Boundary terms in a cluster bound for the infinite-U Hubbard model on a two-dimensional net with four-rings, hexagons and three sites per cell at n = 7/9

Spin-½ electrons move on an infinite two-dimensional lattice with sites A, B and C in each cell, and the operators c are projected so that no site is doubly occupied. Each cell's bonds, with the far end's cell offset in brackets, are of four types:
  α: A–B, A–B(1,1)
  β: A–C
  γ: A–A(1,0)
  δ: C–C(1,0)
Coordination numbers are 5 for A, 2 for B, and 3 for C.

  H = −Σ_bonds t T_ij,

with T_ij = Σ_σ (c†_iσ c_jσ + h.c.) and n_i = n_i↑ + n_i↓. Here t = 1. There are n = 7/9 electrons per site, or 7/3 per cell, and e is the ground-state energy per site.

Take the cluster A00 C00 A10 B10 C10 C20, with sites numbered 1 to 6 in that order. Sites are named by position, so B10 is site B of cell (1,0). Which equalities between the means of equivalent operators raise its lower bound on e most, once the weights of H's own terms are optimized?

Bounds are rounded outwards (lower ones down, upper ones up). Gaps and percentages come from the printed numbers.

Averaging a ground state over the lattice's symmetries keeps its energy and gives equivalent terms equal means. So if a cluster operator h has the same total coefficient, for each type of term, as one cell of H − μ Σ n_i, then 3e − (7/3)μ = ⟨h⟩, which is at least the lowest level λ of h over all sectors of particle number and Sᶻ. Each bound has its own best μ, and a cluster's means refer to a mixture of the lowest states of h with the right density. The cluster has the bonds α 34, β 12 35, γ 13, δ 25 56. Equal weights give
  h = −2 T_34 − 0.5(T_12 + T_25 + T_35 + T_56) − T_13 − μ[0.5(n_1 + n_3) + n_4 + (1/3)(n_2 + n_5 + n_6)],
and e ≥ −0.80229 at μ ≈ 2.15. The largest sector has 90 states. Some of the means that should agree are (uncertified)
  T_12 0.214, T_35 0.398;
  T_25 0.260, T_56 0.165;
  n_1 0.825, n_3 0.487;
  n_2 0.886, n_5 0.829, n_6 0.954.
The optimized weights, at μ = 2.17, round to
  h = −2 T_34 − 0.35 T_12 − 0.65 T_35 − T_13 − 0.44 T_25 − 0.56 T_56 − 0.36 n_1 − 1.81 n_3 − 2.17 n_4 − 0.52 n_2 − 1.28 n_5 − 0.37 n_6.
With 0, 1, 2, … electrons the lowest levels are about 0.00, −4.20, −5.99, −6.94, −7.317, −7.318, −6.51. The proved minimum gives e ≥ [−7.31800 + 2.17 × 7/3]/3 ≥ −0.75156. A separate certificate, not shown, has less rounded coefficients, and its own minimum over all particle numbers gives −0.75144.

Upper bounds come from trial states. Uncorrelated sites, filled at random, have energy 0. A Fermi sea with one fixed spin direction on each site (a net spin of 0.39 per site) gives e ≤ −0.54612. Separate strips holding 9/10 of the bonds, in matrix-product states of bond dimension 50, give e ≤ −0.52608. A gap is the distance from a lower bound to −0.54612, relative to the energy 0.54612 gained over the uncorrelated sites.

If operators F and G are equivalent in the lattice, a multiple of F − G may be added to h, and the best one forces ⟨F⟩ = ⟨G⟩. We write S_i for the spin at i and S_ij = ½ c†_i σ c_j + h.c. (σ being the Pauli matrices). For the five types of operator whose means disagree most, among simple ones on up to three orbitals, imposing just the most violated relation gives
  n_6 S_2·S_5 − n_2 S_5·S_6, with mean 0.182: e ≥ −0.75144;
  S_2·S_5 − S_5·S_6, with mean 0.177: e ≥ −0.75144;
  n_4 S_2·S_5 − n_4 S_5·S_6, with mean 0.148: e ≥ −0.75144;
  n_2 S_1·S_5 − n_5 S_3·S_6, with mean 0.136: e ≥ −0.75143;
  S_1·S_5 − S_3·S_6, with mean 0.119: e ≥ −0.75144.
Each step below makes such trials and keeps the best, reoptimizing all coefficients. An arrow is a translation, and ~ another symmetry.
step | F | G | their sites | ⟨F⟩, ⟨G⟩ before | both after | lower bound | its rise as a share of the starting gap
1 | n_2 S_1·S_5 | n_5 S_3·S_6 | C00 A00 C10 → C10 A10 C20 | 0.095, −0.041 | 0.096 | −0.75143 | 0.005%
2 | S_5·S_13 | S_2·S_13 | C10 A00 A10 ~ C00 A00 A10 | 0.079, 0.014 | 0.028 | −0.75012 | 0.6%
3 | n_2 T_36 | n_6 T_23 | C00 A10 C20 ~ C20 C00 A10 | −0.086, −0.147 | −0.136 | −0.74943 | 0.3%
4 | S_6·S_35 | S_5·S_12 | C20 A10 C10 → C10 A00 C00 | 0.058, −0.009 | −0.007 | −0.74773 | 0.8%
5 | n_4 S_2·S_5 | n_4 S_5·S_6 | B10 C00 C10 ~ B10 C10 C20 | 0.107, −0.019 | 0.037 | −0.74594 | 0.9%
6 | S_4·S_6 | S_2·S_4 | B10 C20 ~ C00 B10 | 0.173, 0.075 | 0.137 | −0.74591 | 0.01%
7 | n_4 T_23 | n_4 T_36 | B10 C00 A10 ~ B10 A10 C20 | −0.079, −0.111 | −0.095 | −0.74511 | 0.4%
8 | S_3·S_56 | S_1·S_25 | A10 C10 C20 → A00 C00 C10 | −0.002, −0.043 | −0.042 | −0.74455 | 0.3%
9 | S_4·S_25 | S_4·S_56 | B10 C00 C10 ~ B10 C10 C20 | −0.002, −0.089 | 0.001 | −0.74423 | 0.2%
10 | S_2·S_36 | S_6·S_23 | C00 A10 C20 ~ C20 C00 A10 | −0.0002, −0.037 | 0.001 | −0.74329 | 0.5%
11 | n_5 T_36 | n_2 T_15 | C10 A10 C20 → C00 A00 C10 | −0.088, −0.134 | −0.103 | −0.74256 | 0.4%
12 | n_1 S_2·S_3 | n_3 S_1·S_5 | A00 C00 A10 ~ A10 A00 C10 | 0.028, 0.008 | 0.007 | −0.74242 | 0.1%
13 | S_1·S_2 | S_3·S_5 | A00 C00 → A10 C10 | 0.004, −0.040 | 0.003 | −0.74231 | 0.1%
14 | T_46 | T_24 | B10 C20 ~ C00 B10 | 0.037, 0.002 | 0.033 | −0.74228 | 0.01%

At step 10 the largest mismatch, 0.045 between S_1·S_2 and S_3·S_5, would have gained 0.00001, against 0.00094 for the one kept.

Optimizing the weights of H's terms imposes 5 relations and gives −0.75144. Whole families add to that:
family | more relations | lower bound | share of that gap closed
+ S_k·S_ij | 18 | −0.74540 | 2.9%
+ n_k S_i·S_j | 18 | −0.74685 | 2.2%
+ n_k T_ij | 18 | −0.74794 | 1.7%
+ n_i n_j | 5 | −0.75033 | 0.5%
+ n_k n_i n_j | 5 | −0.75033 | 0.5%
+ S_i·S_j | 5 | −0.75058 | 0.4%
+ T_ij | 3 | −0.75077 | 0.3%
+ the families on up to two orbitals together | 13 | −0.74914 | 1.1%
+ the families on up to three orbitals together | 72 | −0.73887 | 6.1%
The single families' largest mismatches at the optimized weights are S_4·S_25 −0.001 against S_4·S_56 −0.116; n_6 S_2·S_5 0.133 against n_2 S_5·S_6 −0.049; n_5 T_36 −0.076 against n_2 T_15 −0.184; n_3 n_6 0.546 against n_1 n_5 0.537; n_3 n_4 n_6 0.397 against n_2 n_3 n_4 0.385; S_2·S_5 0.123 against S_5·S_6 −0.054; T_36 −0.060 against T_15 −0.157.
The last row took 3 s from a warm start, and the 14 chosen relations reach 73% of its gain over their starting point.

The gap 0.19275 of the best bound splits among the terms of H by the difference of their uncertified means:
term | coefficient per site | mean in the bound | in the best trial state | part of the gap
T_ij on α bonds | −2/3 | 0.509 | 0.310 | 0.133
T_ij on β bonds | −1/3 | 0.279 | 0.386 | −0.036
T_ij on γ bonds | −1/3 | 0.694 | 0.338 | 0.119
T_ij on δ bonds | −1/3 | 0.225 | 0.294 | −0.023

Result: −0.73887 ≤ e ≤ −0.54612, a gap of 35%. The lower bound comes from adding the families on up to three orbitals together, by a separate certificate that is not shown.